Spectral gap of a quantum graph with twelve vertices and 17 wires

The wires are AB, AC, CH, EF, GH of length 1; AD, BE, BJ, CE, DK, FI, FK, IL of length 2; DG, GI, HJ, JK of length 3. The Hamiltonian is −d²/dx², with ψ continuous and outgoing slopes that add up to zero at each vertex, so λ₁ = 0. Bound the gap λ₂. How far does it rise when two vertices are merged?

Bounds are rounded outwards (lower ones down, upper ones up). Percentages and ratios come from the printed bounds.

Cutting IL disconnects the graph, so rearrangement compares it only with an interval of the same length 33 (Nicaise): λ₂ ≥ π²/1089 ≥ 0.00906.

From above, take ψ linear on each wire, with A = −3, B = −3, C = −2, D = −2, E = 0, F = 2, G = 1, H = −1, I = 9, J = −4, K = −2, L = 12.

wire | ℓ | ∫ψ′² | ∫ψ | ∫ψ²
AB | 1 | 0 | −3 | 9
AC | 1 | 1 | −5/2 | 19/3
AD | 2 | 1/2 | −5 | 38/3
BE | 2 | 9/2 | −3 | 6
BJ | 2 | 1/2 | −7 | 74/3
CE | 2 | 2 | −2 | 8/3
CH | 1 | 1 | −3/2 | 7/3
DG | 3 | 3 | −3/2 | 3
DK | 2 | 0 | −4 | 8
EF | 1 | 4 | 1 | 4/3
FI | 2 | 49/2 | 11 | 206/3
FK | 2 | 8 | 0 | 8/3
GH | 1 | 4 | 0 | 1/3
GI | 3 | 64/3 | 15 | 91
HJ | 3 | 3 | −15/2 | 21
IL | 2 | 9/2 | 21 | 222
JK | 3 | 4/3 | −9 | 28
all | 33 | 499/6 | 2 | 1529/3

With its mean removed, λ₂ ≤ (499/6)/(1529/3 − 2²/33) = 5489/33630 ≤ 0.1633.

On all such functions, ∫ψ′² − 0.15∫ψ² has the diagonal (2.3, 1.75, 2.3, 0.9833, 1.75, 1.75, 1.317, 2.083, 0.9833, 0.7667, 0.9833, 0.4) and the off-diagonals −1.025 for ℓ = 1, −0.55 for ℓ = 2 and −0.4083 for ℓ = 3. Of its pivots 2.30, 1.29, 1.68, 0.740, 1.10, 0.796, 1.05, −0.699, 1.63, 1.18, 1.19, 0.036, one is negative, so these functions' gap exceeds 0.15. The rest of a general ψ vanishes at the vertices, adds its energy without a cross term, and costs at least π²/9. By Cauchy–Schwarz, 1/λ₂ ≤ 1/0.15 + 9/π², so λ₂ ≥ 0.1319. Dividing the wires into equal elements, the same two arguments give:

length | nodes | lower | upper | width/upper | time
1 | 28 | 0.1504 | 0.1528 | 1.6% | 2 ms
1/2 | 61 | 0.15076 | 0.15135 | 0.39% | 3 ms
1/4 | 127 | 0.15084 | 0.15099 | 0.099% | 10 ms
1/8 | 259 | 0.150859 | 0.150896 | 0.025% | 50 ms

On a wire of length ℓ, a solution of energy k² is fixed by its end values, which allows an exact count. The number of levels below k² is Σ⌊kℓ/π⌋ plus the number of negative Gaussian pivots of the vertex matrix with diagonal Σ cot kℓ and off-diagonals −1/sin kℓ.

Here every kℓ is below π, so only the pivots count.

k | pivots, A to L | count
0.38841 | 5.90, 3.30, 4.30, 1.82, 2.75, 1.94, 2.52, −2.72, 3.64, 2.66, 2.83, 3.5×10⁻⁵ | 1
0.38842 | 5.90, 3.30, 4.30, 1.82, 2.75, 1.94, 2.52, −2.72, 3.64, 2.66, 2.83, −4.3×10⁻⁵ | 2

The count alone gives 0.1508623 ≤ λ₂ ≤ 0.1508701, and its lower bound is 17 times the first one.

Merging is one constraint, so the new gap lies between λ₂ and λ₃. The same count gives λ₃ ≤ 0.2935, and is repeated for eight of the 66 pairs, starting where the trial ψ differs most.

merged | trial ψ at its vertices | new λ₂ ≥ | new λ₂ ≤ | change of midpoint
J with L | −4, 12 | 0.29281 | 0.29282 | +94%
B with I | −3, 9 | 0.28537 | 0.28538 | +89%
G with I | 1, 9 | 0.19426 | 0.19427 | +29%
D with F | −2, 2 | 0.16246 | 0.16247 | +7.7%
H with J | −1, −4 | 0.15866 | 0.15867 | +5.2%
E with K | 0, −2 | 0.15269 | 0.15270 | +1.2%
B with J | −3, −4 | 0.15208 | 0.15209 | +0.81%
C with D | −2, −2 | 0.15096 | 0.15097 | +0.07%

Among these, the largest rise is 94%, for J with L.